Temple's bound for an excited level of H₈⁷⁺ as a piece of the square lattice

Nuclei 1–8, each of charge 1, are fixed in the xy plane at (0,0), (1,0), (1,1), (2,0), (2,1), (3,0), (3,1) and (4,1), in units of 2. An electron in ℝ³, at distances r₁, …, r₈ from them, has H = −½Δ − 1/r₁ − … − 1/r₈ in atomic units. We enclose the lowest level E that transforms like x under C₂h, about the centroid, from a trial function's mean ⟨H⟩ and variance σ².

Bounds are rounded outwards (lower ones down, upper ones up), and gaps come from the printed numbers. Each basis's ⟨H⟩ and Eckart's numerator are rounded up, and ρ and Eckart's denominator down.

The point group C₂h makes the sites within {1,8}, {2,7}, {3,6} and {4,5} equivalent. The distances, which the sums use unrounded, are
site | to 1 | to 2 | to 3 | to 4 | to 5 | to 6 | to 7 | to 8 | others' charge/distance, summed
1 | 0 | 2 | 2.83 | 4 | 4.47 | 6 | 6.32 | 8.25 | 1.77
2 | 2 | 0 | 2 | 2 | 2.83 | 4 | 4.47 | 6.32 | 2.49
3 | 2.83 | 2 | 0 | 2.83 | 2 | 4.47 | 4 | 6 | 2.35
4 | 4 | 2 | 2.83 | 0 | 2 | 2 | 2.83 | 4.47 | 2.68

All trial functions below have E's symmetry. If ρ is at most the next level of that symmetry, then ⟨(H−E)(H−ρ)⟩ ≥ 0, so E ≥ ⟨H⟩ − σ²/(ρ − ⟨H⟩) once ⟨H⟩ < ρ. Birman–Schwinger with N Sturmian shells on each of the 8 sites and a bounded tail certifies these floors under the first three such levels:
N | lowest | second | third | time
2 | −5.60 | −5.57 | −5.55 | 20 ms
4 | −3.46 | −3.26 | −3.04 | 30 ms
6 | −3.14 | −2.92 | −2.50 | 90 ms
8 | −3.07 | −2.86 | −2.35 | 0.2 s
12 | −3.043 | −2.832 | −2.282 | 3.4 s
So take ρ = −2.84.

As a first trial function u, add up
−e^(−0.2rᵢ²) + 2e^(−1.5rᵢ²) for i = 1, and its negative for i = 8;
5e^(−0.2rᵢ²) + 10e^(−1.5rᵢ²) for i = 2, and its negative for i = 7;
e^(−0.2rᵢ²) + 6e^(−1.5rᵢ²) for i = 3, and its negative for i = 6;
−e^(−0.2rᵢ²) + 2e^(−1.5rᵢ²) for i = 4, and its negative for i = 5.
With T = −½Δ and V = T − H, normalized u has ⟨T⟩ = 0.7238, ⟨V⟩ = 3.6239, ‖Tu‖² = 1.587, 2⟨Tu,Vu⟩ = 7.052 and ⟨V²⟩ = 14.586. So ⟨H⟩ is in [−2.9001, −2.9000] and σ² = ‖Hu‖² − ⟨H⟩² ≈ 1.587 − 7.052 + 14.586 − 8.410, from unrounded integrals, is at most 0.712, which gives E ≥ −2.9001 − 0.712/0.06 ≥ −14.8.

Now give each site Gaussians with exponents 0.015×2.5ʲ, j = 0–32 for s, 0–16 for p, 0–7 for d and 2–5 for f, and keep their combinations of that symmetry; the interval integrals take 41 s. Temple uses the Ritz vector, and Lehmann's bound is Temple's maximized over the basis, which grows in j or in angular momentum, whichever gives the smaller σ². The split is the percentage of σ² within 0.1 of a site, from 0.1 to 1, and beyond 1 (uncertified).
basis | size | ⟨H⟩ | σ² ≤ | split | Temple | Lehmann | its gap/(−E)
s, j≤4 | 20 | −2.942 | 0.564 | 35/51/14 | −8.48 | −8.26 | 175%
s, j≤7 | 32 | −2.980 | 0.343 | 65/20/15 | −5.43 | −5.22 | 74%
s, j≤11 | 48 | −2.982 | 0.144 | 35/29/36 | −4.00 | −3.86 | 29%
sp, j≤11 | 144 | −3.033 | 0.0534 | 81/6/13 | −3.31 | −3.30 | 8.8%
sp, j≤16 | 204 | −3.0331 | 0.0144 | 32/22/46 | −3.108 | −3.102 | 2.3%
spd, j≤16 | 300 | −3.0358 | 0.00496 | 91/3/6 | −3.062 | −3.061 | 0.83%
spd, j≤21 | 320 | −3.03585 | 0.000917 | 50/17/33 | −3.0406 | −3.0403 | 0.15%
spdf, j≤21 | 384 | −3.03591 | 0.000507 | 90/4/6 | −3.0385 | −3.0385 | 0.085%
spdf, j≤26 | 404 | −3.035916 | 0.000101 | 49/19/32 | −3.03644 | −3.03636 | 0.015%
spdf, j≤32 | 428 | −3.035916 | 5.74×10⁻⁵ | 10/34/56 | −3.03621 | −3.03615 | 0.0077%
In the last row Temple's bound is 5.74×10⁻⁵/0.196 ≈ 0.00029 under ⟨H⟩, and beats the Sturmian floor −3.043.

Raising the top exponent from 34925 to 3.4×10⁶ divides σ² by 5.4 and lifts Temple's bound by 0.021, while the unrounded ⟨H⟩ moves by 5×10⁻⁹. A missing cusp costs variance in proportion to (charge × ψ)² at the site. The best ψ has |ψ| = 0.081 at {1,8}, |ψ| = 0.39 at {2,7}, |ψ| = 0.28 at {3,6} and |ψ| = 0.050 at {4,5}, which, counting every site, predicts shares of 3%, 63%, 33% and 1%; within 0.1 of the sites, the row spd, j≤16 has 3%, 63%, 33% and 1%.

Leaving out some of the 428 functions moves the two unrounded bounds as follows:
left out | ⟨H⟩ rises by | Lehmann falls by
j>11 | 4.5×10⁻⁶ | 0.21
exponents up to 0.0375 | 3.7×10⁻⁸ | 9.2×10⁻⁷
p | 0.0018 | 0.057
d | 0.0013 | 0.023
f | 5.9×10⁻⁵ | 0.0018
those on {1,8} | 0.0012 | 0.034
those on {2,7} | 0.028 | 0.20
those on {3,6} | 0.014 | 0.034
those on {4,5} | 0.00077 | 0.021

The second level's floor from N = 4, −3.26, is under E itself and can't serve as ρ. With ρ = −2.92 from N = 6, Temple's last gap would be 0.00050 in place of 0.00029. Lehmann's method with two levels under ρ = −2.29 gives E ≥ −3.03598. Its floor for the second level of this symmetry, with the second Ritz value, puts that level in [−2.824682, −2.824641], which is [0.21123, 0.21134] above E. By Eckart's inequality, at most (⟨H⟩ − E)/(ρ − E) ≤ 6.4×10⁻⁵/0.195 ≤ 0.00033 of the last Ritz vector's squared norm lies outside the true state. Altogether −3.03598 ≤ E ≤ −3.035916.